Two-photon Rabi model with a Kerr term: can a converged truncation be trusted?

A doublet (σz = ±1, σ₊ = σ₋† = |↑⟩⟨↓|) couples to an untruncated oscillator a. In units of a's quantum,
H = a†a + 4σz + 0.0001a†²a² + 0.6(a² + a†²)(σ₊ + σ₋).
Among the states that H connects to |0,↓⟩ (no quanta), the lowest level seems to settle when a few are kept. Is that plateau the sector's ground energy?

Bounds are rounded outwards (lower ones down, upper ones up). Gaps and percentages come from the printed numbers.

a²σ₊ annihilates |0,↓⟩, and a†²σ₊ and a†²σ₋ alternately generate |0,↓⟩, |2,↑⟩, |4,↓⟩, |6,↑⟩, |8,↓⟩, …. In this chain d(n) = ⟨n|H|n⟩ and β(n) = ⟨n−1|H|n⟩², counting sites from 0.
|4j,↓⟩: d(2j) = 4j − 4 + 0.0001(4j)(4j−1) = 0.0016j² + 3.9996j − 4, β(2j) = 0.36(4j)(4j−1).
|4j+2,↑⟩: d(2j+1) = (4j+2) + 4 + 0.0001(4j+2)(4j+1) = 0.0016j² + 4.0012j + 6.0002, β(2j+1) = 0.36(4j+2)(4j+1).
Thus d = −4, 6.0002, 0.0012, 10.003, 4.0056, 14.009, 8.0132, 18.0182, … and β = 0, 0.72, 4.32, 10.8, 20.16, 32.4, 47.52, 65.52, ….

Cut after sites 1, 2, 3, 4, 6 and 8, the chain gives the upper bounds −4.071487, −4.079809, −4.082008, −4.082640, −4.083003 and −4.083098.

Further along, a flat wave of alternating sign has about this energy:
n | (d(n) + d(n+1))/2 | β(n+1) | β(n+2) | mean d minus both √β
2 | 5.0021 | 10.8 | 20.16 | −2.77
4 | 9.0073 | 32.4 | 47.52 | −3.58
10 | 21.0421 | 166.32 | 198.72 | −5.95
20 | 41.1641 | 619.92 | 681.12 | −9.83
40 | 81.6481 | 2391.12 | 2509.92 | −17.4
100 | 205.0201 | 14616.72 | 14908.32 | −38.0
200 | 417.0401 | 58032.72 | 58612.32 | −66.0
400 | 865.0801 | 231264.72 | 232420.32 | −97.9
1000 | 2401.2001 | 1442160.72 | 1445044.32 | −1.80

For any weight q > 0, a link can lower the energy by at most qψ(n)² + (β/q)ψ(n−1)², by a completed square. So H ≥ diag R, with R(n) = d(n) − q(n) − β(n+1)/q(n+1) and q(0) = 0. The weights q(2j) = 0.6(4j) and q(2j+1) = 0.6(4j+2) give
R(2j) = 0.0016j² + 3.9996j − 4 − 0.6(4j) − 0.6(4j+1) = 0.0016j² − 0.8004j − 4.6,
R(2j+1) = 0.0016j² + 4.0012j + 6.0002 − 0.6(4j+2) − 0.6(4j+3) = 0.0016j² − 0.7988j + 3.0002.
So the lowest energy is E ≥ R(500) = −104.7.

Now keep up to 607 sites exact. Positive Schur pivots on those sites prove each lower bound. With S = d(0) − E ≈ 96.2:
last site kept | lower (pivots) | upper (chain cut there) | gap/S | time
75 | −104.7 (tail) | −23.7 | 0.84 | 9 ms
146 | −104.7 (tail) | −45.1 | 0.62 | 20 ms
244 | −104.7 (tail) | −69.1 | 0.37 | 20 ms
355 | −104.7 (tail) | −88.0 | 0.17 | 30 ms
477 | −104.70 (tail) | −98.45 | 0.065 | 40 ms
606 | −100.21722 | −100.21665 | 5.9e-6 | 50 ms
(tail): set by the least R further out.

So the plateau is misleading: E lies at least 96.13 below −4.083098. The last trial state peaks on site 498, |996,↓⟩, with ⟨a†a⟩ ≈ 999 and ⟨σz⟩ ≈ −0.003, where the chain cut after site 8 has ⟨a†a⟩ ≈ 0.0429 and ⟨σz⟩ ≈ −0.980 (uncertified). The first bound is short by 4.7% of S.